CO¹³⁺ at a bond length of 0.15: a two-sided bound from Temple's inequality, and the terms that raise the lower bound

An electron moves around two fixed nuclei on the z axis: A, of charge 8, at z = −0.075, and B, of charge 6, at z = 0.075. Its distances are a from A and b from B. E is the ground-state energy. In atomic units, without the constant Coulomb energy between A and B,
  H = −∇²/2 + V, with V = −8/a − 6/b.
The task is to bound E from both sides, without a basis set. Proved bounds are rounded outwards at each step, starting from unrounded values. The window and the final percentages come from the printed energies, and a number after “at most” is rounded up.

Use the prolate spheroidal coordinates λ = 20(a + b)/3 and μ = 20(a − b)/3, and let p = λ² − μ², so that λ ≥ 1, −1 ≤ μ ≤ 1 and V = 80μ/(3p) − 560λ/(3p). The lowest state is unique and has no nodes, so it is a function of λ and μ. With Δ = ∇²,
  |∇λ|² = 1600(λ² − 1)/(9p), |∇μ|² = 1600(1 − μ²)/(9p), ∇λ·∇μ = 0, Δλ = 3200λ/(9p), Δμ = −3200μ/(9p).

Let E₁ be the next level among states of this form, or the start of their continuum if there is none. On these states (H − E)(H − E₁) ≥ 0, as no level lies between. For a trial state with mean ⟨H⟩ < E₁ and variance σ² = ⟨H²⟩ − ⟨H⟩², that gives
  ⟨H⟩ − σ²/(E₁ − ⟨H⟩) ≤ E ≤ ⟨H⟩ (Temple's inequality).
E₁ may be replaced by a proved lower bound that is still above ⟨H⟩, but not by a variational estimate, which is too high. So first bound E₁ from below.

Give the nuclei shares κ₁ and κ₂ of the kinetic energy, with κ₁ + κ₂ = 1. The two parts are hydrogen-like, with levels −32/(κ₁n²) and −18/(κ₂n²) for n ≥ 1. At the best split, these add up to −(8/n₁ + 6/n₂)²/2. By Weyl's inequality, n₁ = n₂ = 1 bounds the lowest level, and n₁ = 2, n₂ = 1 the second. This proves E₁ ≥ −50.

That argument ignores how much the two nuclei's lowest orbitals overlap. The Birman–Schwinger principle uses it. Let T = (k² − ∇²)/2. The eigenvalues of T⁻¹(1/a) are 1/(kn) for n ≥ 1, and the largest belongs to the Sturmian exp(−ka). So in the inner product ⟨f|T|g⟩,
  kT⁻¹(8/a + 6/b) ≤ 7 + (8Π₁ + 6Π₂)/2,
where Π₁ and Π₂ project on the two nuclei's Sturmians. Their overlap is O = (1 + w) exp(−w), with w = 0.15k, so the second largest eigenvalue of 8Π₁ + 6Π₂ is Λ = 7 − √(1 + 48O²). At most one level lies below −k²/2 if 7 + Λ/2 ≤ k. Iterate, working from unrounded values and rounding k up:
  k | O | Λ | 7 + Λ/2
  10 | 0.5578 | 3.0080 | 8.5040
  8.51 | 0.6352 | 2.4872 | 8.2436
  8.25 | 0.6491 | 2.3929 | 8.1965
  8.2 | 0.6518 | 2.3747 | 8.1874
  8.19 | 0.6524 | 2.3711 | 8.1855
The condition holds at k = 8.19, which proves E₁ ≥ −33.6.

The better of these is E₁ ≥ −33.6. Now take ψ = P exp(−S). For any function g,
  H(g exp(−S)) = (Wg + ∇S·∇g − Δg/2) exp(−S), with W = V + ΔS/2 − |∇S|²/2.
The variance is the mean square of Hψ/ψ − ⟨H⟩, the deviation of the local energy. Each round shows how much of it lies in a few regions, but chooses its term by scanning a fixed list of 17 terms for P and 3 for S, with S limited to three terms in all. A constant in a denominator is tried at two values, and the better is used. Terms are ranked by the lower bound that they give. The best term, one of the next four, the one with the lowest ⟨H⟩ and a few drawn at random are shortlisted and optimized more thoroughly, and the best of them is kept. A large variational calculation, which is no part of the proof, is done first to set the regions and the constants, to measure gains and to judge when to stop.
The tables below are only computed. Those of the shortlists use unrounded values, and leave out near-ties with the best. For each state that is kept, P is optimized again after S is rounded, and ⟨H⟩ and σ² are enclosed by quadrature with rigorous error bounds.

Start with S = 0.85λ + 0.23μ and P = 1. The local energy is
  W = −578(λ² − 1)/(9p) − 1058(1 − μ²)/(225p) − 320λ/(9p) − 128μ/(9p),
so its mean and variance follow from those of its terms, which are shown rounded:
  term | mean | covariances with the terms so far
  (λ² − 1)/p | 0.7397 | 0.05409
  (1 − μ²)/p | 0.2603 | −0.05409, 0.05409
  λ/p | 0.6288 | −0.05264, 0.05264, 0.1576
  μ/p | −0.0599 | 0.00365, −0.00365, −0.0466, 0.1535
Then ⟨H⟩ ≈ −70.235 and σ² ≤ 159. Temple's correction is at most 159/36.6 ≤ 4.35, which proves −74.59 ≤ E ≤ −70.23.

Round 1. Of five regions, which may overlap, those with the most variance are:
  region | probability | share of σ² | mean deviation there
  a < 0.06 | 9% | 24% | −1
  b < 0.08 | 10% | 54% | −7
  μ > 0.8 | 5% | 45% | −22
With S = αλ + βμ, some shortlisted terms for P have these values of ∇S·∇g − Δg/2:
  g = λ: (1600α(λ² − 1) − 1600λ)/(9p)
  g = λ³: (4800(λ − 2λ³) + 4800α(λ⁴ − λ²))/(9p)
  g = μ: (1600β(1 − μ²) + 1600μ)/(9p)
  g = λ²μ²: (1600(μ² − λ²) + 3200α(λ³μ² − λμ²) + 3200β(λ²μ − λ²μ³))/(9p)
  g = λμ²: (1600λ(2μ² − 1) + 3200βλ(μ − μ³) + 1600αμ²(λ² − 1))/(9p)
  g = μ²: (1600(3μ² − 1) + 3200β(μ − μ³))/(9p)
With all the parameters optimized again for each shortlisted term:
  term | its coefficient | ⟨H⟩ | σ² | lower bound
  λ in P | no gain (meaning under about 1% of what is left to gain)
  λ³ in P | no gain
  μ in P | no gain
  λ²μ² in P | 0.046 | −70.0766 | 123 | −73.44
  λμ² in P | 0.12 | −70.4270 | 31.2 | −71.274
  μ² in P | 0.14 | −70.5540 | 4.22 | −70.668
  μ² in S | −0.12 | −70.5522 | 4.42 | −70.672
Keep μ² in P. Rounded, S = 0.814λ + 0.16μ and P = 1 + 0.135μ².
Then ⟨H⟩ ≈ −70.5554 and σ² ≤ 4.18. Temple's correction is at most 4.18/36.9 ≤ 0.114, which proves −70.670 ≤ E ≤ −70.555.

Round 2. Of five regions, which may overlap, those with the most variance are:
  region | probability | share of σ² | mean deviation there
  b < 0.08 | 11% | 19% | 0.1
  λ > 3.65 | 9% | 35% | 3.9
  μ > 0.8 | 7% | 13% | −0.6
With S = αλ + βμ, some shortlisted terms for P have these values of ∇S·∇g − Δg/2:
  g = 1/(1 + λ): (1600α(1 − λ²)/(1 + λ)² + 1600λ/(1 + λ)² + 1600(1 − λ²)/(1 + λ)³)/(9p)
  g = μ⁴: (3200(5μ⁴ − 3μ²) + 6400β(μ³ − μ⁵))/(9p)
  g = λ²: (1600(1 − 3λ²) + 3200α(λ³ − λ))/(9p)
With all the parameters optimized again for each shortlisted term:
  term | its coefficient | ⟨H⟩ | σ² | lower bound
  1/(1 + λ) in P | −0.22 | −70.59623 | 0.741 | −70.6162
  μ⁴ in P | 0.0029 | −70.55326 | 4.20 | −70.6669
  λ² in P | −0.0087 | −70.58996 | 1.45 | −70.6293
  μ in P | −0.059 | −70.55524 | 3.80 | −70.6582
Keep 1/(1 + λ) in P. Rounded, S = 0.854λ + 0.16μ and P = 1 + 0.123μ² − 0.22/(1 + λ).
Then ⟨H⟩ ≈ −70.59616 and σ² ≤ 0.749. Temple's correction is at most 0.749/36.9 ≤ 0.0203, which proves −70.6165 ≤ E ≤ −70.5961.

Round 3. Of five regions, which may overlap, those with the most variance are:
  region | probability | share of σ² | mean deviation there
  a < 0.06 | 9% | 13% | −0.6
  b < 0.08 | 11% | 52% | 0.7
  μ > 0.8 | 7% | 25% | −0.6
With S = αλ + βμ, some shortlisted terms for P have these values of ∇S·∇g − Δg/2:
  g = μ/λ: (1600μ/λ³ + 1600αμ/λ² + 1600β/λ + 1600μ/λ − 1600αμ − 1600βμ²/λ)/(9p)
  g = 1/(5 + λ): (1600α(1 − λ²)/(5 + λ)² + 1600λ/(5 + λ)² + 1600(1 − λ²)/(5 + λ)³)/(9p)
  g = μ⁵: (8000(3μ⁵ − 2μ³) + 8000β(μ⁴ − μ⁶))/(9p)
  g = μ³: (4800(2μ³ − μ) + 4800β(μ² − μ⁴))/(9p)
With all the parameters optimized again for each shortlisted term:
  term | its coefficient | ⟨H⟩ | σ² | lower bound
  μ/λ in P | −0.0029 | −70.59548 | 0.758 | −70.6160
  1/(5 + λ) in P | −0.78 | −70.59683 | 0.706 | −70.6159
  λμ² in P | 0.0027 | −70.59657 | 0.714 | −70.6159
  μ⁵ in P | 0.0036 | −70.59761 | 0.426 | −70.6091
  μ³ in P | 0.0069 | −70.59778 | 0.322 | −70.6065
Keep μ³ in P. Rounded, S = 0.854λ + 0.17μ and P = 1 + 0.124μ² − 0.22/(1 + λ) + 0.007μ³.
Then ⟨H⟩ ≈ −70.597528 and σ² ≤ 0.338. Temple's correction is at most 0.338/36.9 ≤ 0.00916, which proves −70.60669 ≤ E ≤ −70.59752.

Round 4. Of five regions, which may overlap, those with the most variance are:
  region | probability | share of σ² | mean deviation there
  a < 0.06 | 9% | 18% | 0.04
  b < 0.08 | 11% | 31% | 0.02
  λ > 3.65 | 8% | 23% | 0.88
With all the parameters optimized again for each shortlisted term:
  term | its coefficient | ⟨H⟩ | σ² | lower bound
  μ in P | −0.024 | −70.597690 | 0.320 | −70.60635
  μ² in S | −0.056 | −70.598126 | 0.115 | −70.60122
  λ³ in P | −0.00030 | −70.598999 | 0.237 | −70.60539
  λ² in P | −0.0033 | −70.599149 | 0.210 | −70.60484
  μ⁴ in P | 0.0046 | −70.597831 | 0.157 | −70.60208
Keep μ² in S, although λ² in P gives a lower ⟨H⟩. Rounded, S = 0.855λ + 0.171μ − 0.06μ² and P = 1 + 0.0633μ² − 0.217/(1 + λ) + 0.007μ³.
Then ⟨H⟩ ≈ −70.598126 and σ² ≤ 0.116. Temple's correction is at most 0.116/36.9 ≤ 0.00315, which proves −70.60128 ≤ E ≤ −70.59812.

Round 5. Of five regions, which may overlap, those with the most variance are:
  region | probability | share of σ² | mean deviation there
  λ > 3.65 | 8% | 55% | 0.79
  μ < −0.9 | 6% | 10% | −0.12
  μ > 0.8 | 7% | 12% | −0.16
With S = αλ + βμ + γμ², some shortlisted terms for P have these values of ∇S·∇g − Δg/2:
  g = μ⁵: (8000(3μ⁵ − 2μ³) + 8000β(μ⁴ − μ⁶) + 16000γ(μ⁵ − μ⁷))/(9p)
  g = λ²: (1600(1 − 3λ²) + 3200α(λ³ − λ))/(9p)
  g = λ: (1600α(λ² − 1) − 1600λ)/(9p)
  g = μ: (1600β(1 − μ²) + 3200γ(μ − μ³) + 1600μ)/(9p)
With all the parameters optimized again for each shortlisted term:
  term | its coefficient | ⟨H⟩ | σ² | lower bound
  μ⁵ in P | no gain
  λ² in P | −0.0031 | −70.599309 | 0.0203 | −70.59986
  λ in P | −0.055 | −70.599244 | 0.0310 | −70.60008
  μ in P | no gain
Keep λ² in P. Rounded, S = 0.838λ + 0.1713μ − 0.053μ² and P = 1 + 0.0713μ² − 0.175/(1 + λ) + 0.0073μ³ − 0.003λ².
Then ⟨H⟩ ≈ −70.5993422 and σ² ≤ 0.0193. Temple's correction is at most 0.0193/36.9 ≤ 5.24×10⁻⁴, which proves −70.599867 ≤ E ≤ −70.599342.
Only five rounds were planned, so stop here.

The window is 5.3×10⁻⁴ wide, at most 7.5×10⁻⁶ of the binding energy below the continuum at 0. The large variational calculation gives E ≈ −70.599485 and E₁ ≤ −27.4 (computed). So 73% of the window lies below E, and a better bound on E₁ could cut Temple's correction by at most 15%.